Exactly solvable pieces for the SU(3) Heisenberg model on a modulated square lattice, J = (2/3, 3/4, 1)

SU(3) spins, each with three colours, sit on an infinite square lattice with a periodic pattern of couplings. Its 2D cell has eight sites (A1 to A8), and A6(0,−1) is A6 shifted by (0,−1) cells. Each cell's 16 bonds form three symmetry classes:
class 1, J₁ = 2/3: A1–A2, A3–A4, A5–A7, A6–A8 (making dimers)
class 2, J₂ = 3/4: A1–A6(0,−1), A1–A7, A2–A5(−1,0), A2–A8, A3–A6, A3–A7(0,1), A4–A5, A4–A8(1,0) (making squares)
class 3, J₃ = 1: A1–A4, A2–A3, A5–A6(1,−1), A7–A8(1,−1) (making dimers)
H = Σ J Pᵢⱼ counts each bond once, and Pᵢⱼ swaps two sites' colours. Bound the ground-state energy per site, e.

Decimal bounds are rounded outwards (lower ones down, upper ones up). Gaps and percentages come from the printed numbers.

Let pₖ be the mean of ⟨P⟩ over class k. The classes have 1/2, 1 and 1/2 bonds per site, so e = (1/3)p₁ + (3/4)p₂ + (1/2)p₃. An operator inequality on a small piece, averaged over its symmetry copies, constrains p₁, p₂ and p₃ in any state. Minimizing e under such constraints gives a lower bound. A piece's sites are numbered as listed. The sum C of all swaps within a set equals Σ (column − row) over the boxes of its Young diagram, which has at most three rows, and subsets' diagrams combine by the Littlewood–Richardson rule. Diagrams are given by row lengths, in the order of the C terms.

Single bonds allow −1 ≤ p₁, p₂, p₃ ≤ 1, so e ≥ −19/12, with the optimum p = (−1, −1, −1).

Stars.
(a) On the three-arm star {A1, A4, A7, A6(0,−1)}, P₁₂+P₁₃+P₁₄ = C(1…4) − C(2…4) has minimum −2, at [2,1,1] [2,1] (C = −2, 0), and next −1, at [3,1] [3] (C = 2, 3). Its bonds 1–3, 1–4 (class 2) and 1–2 (class 3) give 2p₂ + p₃ ≥ −2, which the last optimum's −3 violates.
(b) On the four-arm star {A1, A2, A4, A7, A6(0,−1)}, P₁₂+P₁₃+P₁₄+P₁₅ = C(1…5) − C(2…5) has minimum −2, at [2,2,1] [2,2] (C = −2, 0) and [3,1,1] [3,1] (C = 0, 2), and next −1, at [4,1] [4] (C = 5, 6). Its bonds 1–2 (class 1), 1–4, 1–5 (class 2) and 1–3 (class 3) give p₁ + 2p₂ + p₃ ≥ −2, which the last optimum's −4 violates.
By p₃ ≥ −1, (a) and (b), e = (1/8)p₃ + (1/24)(2p₂ + p₃) + (1/3)(p₁ + 2p₂ + p₃) ≥ −1/8 − 1/12 − 2/3 = −7/8, now at p = (0, −1/2, −1).

Complete multipartite pieces.
(c) On the square {A1, A5, A4, A7} (opposite corners first), P₁₃+P₁₄+P₂₃+P₂₄ = C(1…4) − C(3,4) − C(1,2) has minimum −2, at [2,1,1] [2] [1,1] (C = −2, 1, −1) and [2,2] [2] [2] (C = 0, 1, 1), up to swapping like groups of sites, and next 0, for example at [2,1,1] [1,1] [1,1] (C = −2, −1, −1). Its bonds 2–4 (class 1), 1–4, 2–3 (class 2) and 1–3 (class 3) give p₁ + 2p₂ + p₃ ≥ −2, which the last optimum's −2 just meets.
They gain nothing, as p = (0, −1/2, −1) still satisfies all 3 inequalities kept for these pieces. The others are 2p₁ + 2p₃ ≥ −2, from equal weights on the square {A1, A3, A2, A4} (opposite corners first); and 4p₂ ≥ −2, from equal weights on the square {A1, A3(0,−1), A7, A6(0,−1)} (opposite corners first).

Trial states give upper bounds.
A group of n sites, antisymmetrized in n colours, has P = −1 inside. Between groups of n and m sites with s colours in common, ⟨P⟩ = s/(nm).
Colour {A1, A4} with 1,2, {A2, A3} with 2,3, {A5, A6(1,−1)} with 1,3, {A6, A5(−1,1)} with 1,3, {A7, A8(1,−1)} with 2,3, {A8, A7(−1,1)} with 1,2, {A1(0,1), A4(0,1)} with 2,3 and {A2(0,1), A3(0,1)} with 1,2, and repeat by (1,0) and (0,2). Then p₁ = 1/4, p₂ = (14 × 1/4 + 2 × 1/2)/16 = 9/32 and p₃ = −1, so e ≤ −79/384 < −0.2057.
Random colours have e = 19/36, and the trial state gains 845/1152 on that.

Each row keeps the pieces above it, except in the last column. Gaps run from the exact fractions above to the −79/384 of the trial state, relative to that gain.
pieces added | inequalities kept for these pieces (the strongest for each left side) | e ≥ | gap | e ≥ from these and single bonds
single bonds | 6 | −1.5834 | 188% | −1.5834
stars | 8 | −0.8750 | 91% | −0.8750
complete multipartite pieces | 3 | −0.8750 | 91% | −0.8750
The last column also rests on:
  for complete multipartite pieces, e = (1/6)p₃ + (1/3)(p₁ + 2p₂ + p₃) + (1/48)(4p₂) ≥ −1/6 − 2/3 − 1/24 = −7/8
Of the inequalities kept in all rows together, six aren't printed above, as no bound in the table needs them.

So −0.8750 ≤ e ≤ −0.2057. The trial state leaves slack 0 in p₃ ≥ −1, 25/16 in (a) and 29/16 in (b). Multiplied by 1/8, 1/24 and 1/3, that is 0%, 10% and 90% of the gap of 257/384. With e ≤ −79/384, single bonds and the lettered inequalities force p₂ ≤ 0.837.

With unweighted pieces alone, the bound depends on the number of colours as follows:
colours | inequalities that decide | e ≥
2 | 2p₂ + p₃ ≥ −1 (three-arm star); p₁ + p₂ + p₃ ≥ −1 (three-arm star); p₁ + 2p₂ + p₃ ≥ −1 (four-arm star) | −1/2
3 | p₃ ≥ −1 (bond); 2p₂ + p₃ ≥ −2 (three-arm star); p₁ + 2p₂ + p₃ ≥ −2 (four-arm star) | −7/8
4 | p₂ ≥ −1 (bond); p₃ ≥ −1 (bond); p₁ + 2p₂ + p₃ ≥ −3 (four-arm star) | −5/4
5, 6 or 8 | p₁ ≥ −1 (bond); p₂ ≥ −1 (bond); p₃ ≥ −1 (bond) | −19/12